Weighted Anderson clusters for the spin-1 Heisenberg J₁–J₂–J₃ chain

Each site n ∈ ℤ has a spin Sₙ of length 1 (ħ = 1), and

H = Σₙ [Sₙ·Sₙ₊₁ + 1.5 Sₙ·Sₙ₊₂ + 0.5 Sₙ·Sₙ₊₃].

Bound the ground-state energy per site, e, by sharing each coupling among its copies in a finite cluster, equally and then optimally.

Gaps come from the printed, rounded bounds.

If the translates of K add up to H, then e is at least K's lowest level. All bounds are verified and rounded outwards. On S₁…S₄, equal shares give

K = (1/3) (S₁·S₂ + S₂·S₃ + S₃·S₄) + (3/4) (S₁·S₃ + S₂·S₄) + (1/2) S₁·S₄.

For total spin 0, with S₁ + S₂ of length 0, 1 or 2, the matrix is [[−4/3, −4√3/9, 0], [−4√3/9, −11/6, −√15/9], [0, −√15/9, −17/6]]. The sectors of K begin at −3.047 for total spin 0 (3 multiplets), −2.405 for 1 (6), −1.199 for 2 (6), 0.635 for 3 (3) and 3 for 4 (1). The lowest is a root of 36λ³ + 216λ² + 383λ + 180. So e ≥ −3.047.

The lowest multiplet has ⟨S₁·S₂⟩ = 0.51, ⟨S₂·S₃⟩ = −0.56 and ⟨S₃·S₄⟩ = 0.51. To first order, moving part of a positive coupling to a copy with a higher mean raises the level. Optimizing and rounding gives

K = 0.375 S₁·S₂ + 0.25 S₂·S₃ + 0.375 S₃·S₄ + 0.75 S₁·S₃ + 0.75 S₂·S₄ + 0.5 S₁·S₄.

For total spin 0, with S₁ + S₂ of length 0, 1 or 2, the matrix is [[−3/2, −√3/2, 0], [−√3/2, −15/8, −√15/8], [0, −√15/8, −21/8]]. The sectors of K begin at −3 for total spin 0, −2.341 for 1, −1.164 for 2, 0.674 for 3 and 3 for 4. So e ≥ −3.

Matrix-product states of bond dimension χ give e ≤ −1.787 (χ = 2), −2.032 (χ = 4), −2.061 (χ = 8), −2.083 (χ = 16), −2.111 (χ = 32) and −2.114 (χ = 48). The table has each cluster's lower bound with equal shares, that level's total spin, and the bound with optimized shares. A gap is the distance to −2.114 as a fraction of |e| ≈ 2.114.

cluster | states | equal shares | total spin | gap | optimized | gap | time
S₁…S₄ | 81 | −3.047 | 0 | 44% | −3 | 42% | 0.02 s
S₁…S₅ | 243 | −2.5 | degenerate | 18% | −2.368 | 12% | 0.07 s
S₁…S₆ | 729 | −2.469 | 0 | 17% | −2.282 | 7.9% | 0.1 s
S₁…S₇ | 2187 | −2.371 | 0 | 12% | −2.257 | 6.8% | 0.6 s
S₁…S₈ | 6561 | −2.392 | 0 | 13% | −2.256 | 6.7% | 3 s
S₁…S₉ | 19683 | −2.318 | 0 | 9.6% | −2.187 | 3.5% | 9 s

So −2.187 ≤ e ≤ −2.114. The lower bound comes from the row S₁…S₉, by a separate certificate that is not printed. Optimized, S₁…S₆ already beats the −2.318 of nine spins with equal shares. On S₁…S₇ optimizing gains 0.114. With the rest kept equal, reweighting Sₙ·Sₙ₊₁ alone recovers 53% of the unrounded gain; Sₙ·Sₙ₊₂ alone, 2%; Sₙ·Sₙ₊₃ alone, 47% (separate gains need not add up).

On S₁…S₉, the rounded shares below, listed from left to right, prove e ≥ −2.207. This cluster's −2.187 in the table above uses the shares before rounding. At the optimum, some state of the lowest level gives all copies of a term one mean. The means are uncertified.

term | copies' means at equal shares | new shares | common mean at the optimum | trial state
Sₙ·Sₙ₊₁ | −1.05, 0.55, −0.06, 0.09, 0.09, −0.06, 0.55, −1.05 | 0, 0.1, 0.16, 0.24, 0.24, 0.16, 0.1, 0 | 0.052 | 0.012
Sₙ·Sₙ₊₂ | −1.55, −1.35, −1.33, −1.41, −1.33, −1.35, −1.55 | 0.22, 0.02, 0.49, 0.04, 0.49, 0.02, 0.22 | −1.416 | −1.391
Sₙ·Sₙ₊₃ | 0.25, −0.64, −0.13, −0.13, −0.64, 0.25 | 0.02, 0.11, 0.12, 0.12, 0.11, 0.02 | −0.230 | −0.079

Periodic rings have the uncertified energies per site −2.2556 for 8 sites (below [−2.187, −2.114]), −2.1677 for 9 (inside) and −1.9845 for 10 (above).

With coupling J on Sₙ·Sₙ₊₃, the cluster S₁…S₄ has these rounded best shares. The upper bounds use χ ≤ 16.

J | equal-share bound | shares of Sₙ·Sₙ₊₁ | Sₙ·Sₙ₊₂ | e ≥ | e ≤
0.25 | −3.011 | 0.31, 0.38, 0.31 | 0.75, 0.75 | −3.001 | −2.094
0.75 | −3.270 | 0.45, 0.1, 0.45 | 0.75, 0.75 | −3.006 | −2.122
1 | −3.592 | 0.5, 0, 0.5 | 0.75, 0.75 | −3.021 | −2.236
1.5 | −4.357 | 0.5, 0, 0.5 | 0.75, 0.75 | −3.622 | −2.624